Kerr modes with frequency doubling on a triangle with a tail

The a are boson annihilation operators, with no limit on the numbers n = a†a. Enclose the lowest eigenvalue E₀ of
  (a) H = a₁†a₁ + a₂†a₂ + 3a₁†²a₁² + 3a₂†²a₂² + 3a₃†²a₃² + 3a₄†²a₄² − (2a₁² + 2a₂² + 2a₃² + 8a₄² + 3a₂†²a₁ + 4a₃†²a₁ + 4a₃†²a₂ + 3a₄†²a₃ + h.c.)
  (b) H = 2a₂†a₂ + a₃†a₃ + 2a₄†a₄ + 2a₁†²a₁² + 2a₂†²a₂² + 3a₃†²a₃² + 2a₄†²a₄² − (8a₁² + 8a₂² + 8a₃² + 2a₄² + a₂†²a₁ + a₃†²a₁ + 3a₃†²a₂ + a₄†²a₃ + h.c.)
  (c) H = a₁†a₁ + a₂†a₂ + 4a₃†a₃ + a₄†a₄ + 3a₁†²a₁² + 3a₂†²a₂² + a₃†²a₃² + 3a₄†²a₄² − (12a₁² + 12a₂² + 12a₄² + 3a₂†²a₁ + 2a₃†²a₁ + 2a₃†²a₂ + 3a₄†²a₃ + h.c.)
  (d) H = −8a₃†a₃ − 8a₄†a₄ + 2a₁†²a₁² + 2a₂†²a₂² + 2a₃†²a₃² + 2a₄†²a₄² − (4a₁² + 4a₂² + 4a₃² + 12a₄² + a₂†²a₁ + 3a₃†²a₁ + 3a₃†²a₂ + a₄†²a₃ + h.c.)

Bounds are rounded outwards (lower ones down, upper ones up). Percentages come from the rounded numbers as printed.

(a) With |A|² = A†A, put each term that changes the n's into a square:
  (3/2)|2a₁ − a₂²|² = 6a₁†a₁ + (3/2)a₂†²a₂² − (3a₂†²a₁ + h.c.)
  |4a₁ − a₃²|² = 16a₁†a₁ + a₃†²a₃² − (4a₃†²a₁ + h.c.)
  (4/3)|3a₂ − a₃²|² = 12a₂†a₂ + (4/3)a₃†²a₃² − (4a₃†²a₂ + h.c.)
  (3/2)|2a₃ − a₄²|² = 6a₃†a₃ + (3/2)a₄†²a₄² − (3a₄†²a₃ + h.c.)
  (1/2)|−4 + a₁²|² = 8 + (1/2)a₁†²a₁² − (2a₁² + h.c.)
  (2/5)|−5 + a₂²|² = 10 + (2/5)a₂†²a₂² − (2a₂² + h.c.)
  (2/7)|−7 + a₃²|² = 14 + (2/7)a₃†²a₃² − (2a₃² + h.c.)
  (4/11)|−11 + 2a₄²|² = 44 + (16/11)a₄†²a₄² − (8a₄² + h.c.)
Since a†²a² = n(n − 1), what is left is −76 and a function of each whole number n:
  (5/2)n₁(n₁ − 1) − 21n₁ ≥ −55, at n₁ = 5
  (11/10)n₂(n₂ − 1) − 11n₂ ≥ −33, at n₂ = 5
  (8/21)n₃(n₃ − 1) − 6n₃ ≥ −80/3, at n₃ = 8
  (1/22)n₄(n₄ − 1) ≥ 0, at n₄ = 0
The squares are nonnegative, so adding all this gives E₀ ≥ −572/3 ≥ −190.6667.

For an upper bound, take coherent states with α = (2, 2.2, 2.6, 2.4), which replace each a and a† by its α. Then ⟨H⟩ = 4 + 4.84 + 3·16 + 3·23.4256 + 3·45.6976 + 3·33.1776 − 4·4 − 4·4.84 − 4·6.76 − 16·5.76 − 6·9.68 − 8·13.52 − 8·14.872 − 6·14.976 = −165.8896.

Hence −190.6667 ≤ E₀ ≤ −165.8896, a gap of 15% of the trial energy's depth below the vacuum (at 0).

(b) Take
  (1/3)|3a₁ − a₂²|² = 3a₁†a₁ + (1/3)a₂†²a₂² − (a₂†²a₁ + h.c.)
  (1/6)|6a₁ − a₃²|² = 6a₁†a₁ + (1/6)a₃†²a₃² − (a₃†²a₁ + h.c.)
  (3/2)|2a₂ − a₃²|² = 6a₂†a₂ + (3/2)a₃†²a₃² − (3a₃†²a₂ + h.c.)
  |a₃ − a₄²|² = a₃†a₃ + a₄†²a₄² − (a₄†²a₃ + h.c.)
  (4/3)|−6 + a₁²|² = 48 + (4/3)a₁†²a₁² − (8a₁² + h.c.)
  (4/3)|−6 + a₂²|² = 48 + (4/3)a₂†²a₂² − (8a₂² + h.c.)
  (4/3)|−6 + a₃²|² = 48 + (4/3)a₃†²a₃² − (8a₃² + h.c.)
  |−2 + a₄²|² = 4 + a₄†²a₄² − (2a₄² + h.c.)
What is left is −148 and
  (2/3)n₁(n₁ − 1) − 9n₁ ≥ −35, at n₁ = 7
  (1/3)n₂(n₂ − 1) − 4n₂ ≥ −14, at n₂ = 6
  nothing on site 3
  2n₄ ≥ 0, at n₄ = 0
So E₀ ≥ −197.

For an upper bound, take coherent states with α = (2.4, 2.6, 2.4, 1.4). Then ⟨H⟩ = 2·6.76 + 5.76 + 2·1.96 + 2·33.1776 + 2·45.6976 + 3·33.1776 + 2·3.8416 − 16·5.76 − 16·6.76 − 16·5.76 − 4·1.96 − 2·16.224 − 2·13.824 − 6·14.976 − 2·4.704 = −171.5136.

Hence −197 ≤ E₀ ≤ −171.5136, a gap of 15% of the trial energy's depth below the vacuum (at 0).

(c) Take
  |3a₁ − a₂²|² = 9a₁†a₁ + a₂†²a₂² − (3a₂†²a₁ + h.c.)
  (1/3)|6a₁ − a₃²|² = 12a₁†a₁ + (1/3)a₃†²a₃² − (2a₃†²a₁ + h.c.)
  (1/2)|4a₂ − a₃²|² = 8a₂†a₂ + (1/2)a₃†²a₃² − (2a₃†²a₂ + h.c.)
  |3a₃ − a₄²|² = 9a₃†a₃ + a₄†²a₄² − (3a₄†²a₃ + h.c.)
  (12/7)|−7 + a₁²|² = 84 + (12/7)a₁†²a₁² − (12a₁² + h.c.)
  (3/2)|−8 + a₂²|² = 96 + (3/2)a₂†²a₂² − (12a₂² + h.c.)
  2|−6 + a₄²|² = 72 + 2a₄†²a₄² − (12a₄² + h.c.)
What is left is −252 and
  (9/7)n₁(n₁ − 1) − 20n₁ ≥ −88, at n₁ = 8
  (1/2)n₂(n₂ − 1) − 7n₂ ≥ −28, at n₂ = 7
  (1/6)n₃(n₃ − 1) − 5n₃ ≥ −40, at n₃ = 15
  n₄ ≥ 0, at n₄ = 0
So E₀ ≥ −408.

For an upper bound, take coherent states with α = (2.6, 2.8, 3.4, 2.8). Then ⟨H⟩ = 6.76 + 7.84 + 4·11.56 + 7.84 + 3·45.6976 + 3·61.4656 + 133.6336 + 3·61.4656 − 24·6.76 − 24·7.84 − 24·7.84 − 6·20.384 − 4·30.056 − 4·32.368 − 6·26.656 = −362.296.

Hence −408 ≤ E₀ ≤ −362.296, a gap of 13% of the trial energy's depth below the vacuum (at 0).

(d) Take
  (1/2)|2a₁ − a₂²|² = 2a₁†a₁ + (1/2)a₂†²a₂² − (a₂†²a₁ + h.c.)
  (1/2)|6a₁ − a₃²|² = 18a₁†a₁ + (1/2)a₃†²a₃² − (3a₃†²a₁ + h.c.)
  (3/4)|4a₂ − a₃²|² = 12a₂†a₂ + (3/4)a₃†²a₃² − (3a₃†²a₂ + h.c.)
  (1/3)|3a₃ − a₄²|² = 3a₃†a₃ + (1/3)a₄†²a₄² − (a₄†²a₃ + h.c.)
  (4/7)|−7 + a₁²|² = 28 + (4/7)a₁†²a₁² − (4a₁² + h.c.)
  (4/7)|−7 + a₂²|² = 28 + (4/7)a₂†²a₂² − (4a₂² + h.c.)
  (1/3)|−12 + a₃²|² = 48 + (1/3)a₃†²a₃² − (4a₃² + h.c.)
  (6/5)|−10 + a₄²|² = 120 + (6/5)a₄†²a₄² − (12a₄² + h.c.)
What is left is −224 and
  (10/7)n₁(n₁ − 1) − 20n₁ ≥ −80, at n₁ = 7
  (13/14)n₂(n₂ − 1) − 12n₂ ≥ −45, at n₂ = 7
  (5/12)n₃(n₃ − 1) − 11n₃ ≥ −469/6, at n₃ = 14
  (7/15)n₄(n₄ − 1) − 8n₄ ≥ −192/5, at n₄ = 9
So E₀ ≥ −465.5667.

For an upper bound, take coherent states with α = (2.5, 2.5, 3.5, 3). Then ⟨H⟩ = −8·12.25 − 8·9 + 2·39.0625 + 2·39.0625 + 2·150.0625 + 2·81 − 8·6.25 − 8·6.25 − 8·12.25 − 24·9 − 2·15.625 − 6·30.625 − 6·30.625 − 2·31.5 = −427.375.

Hence −465.5667 ≤ E₀ ≤ −427.375, a gap of 8.9% of the trial energy's depth below the vacuum (at 0).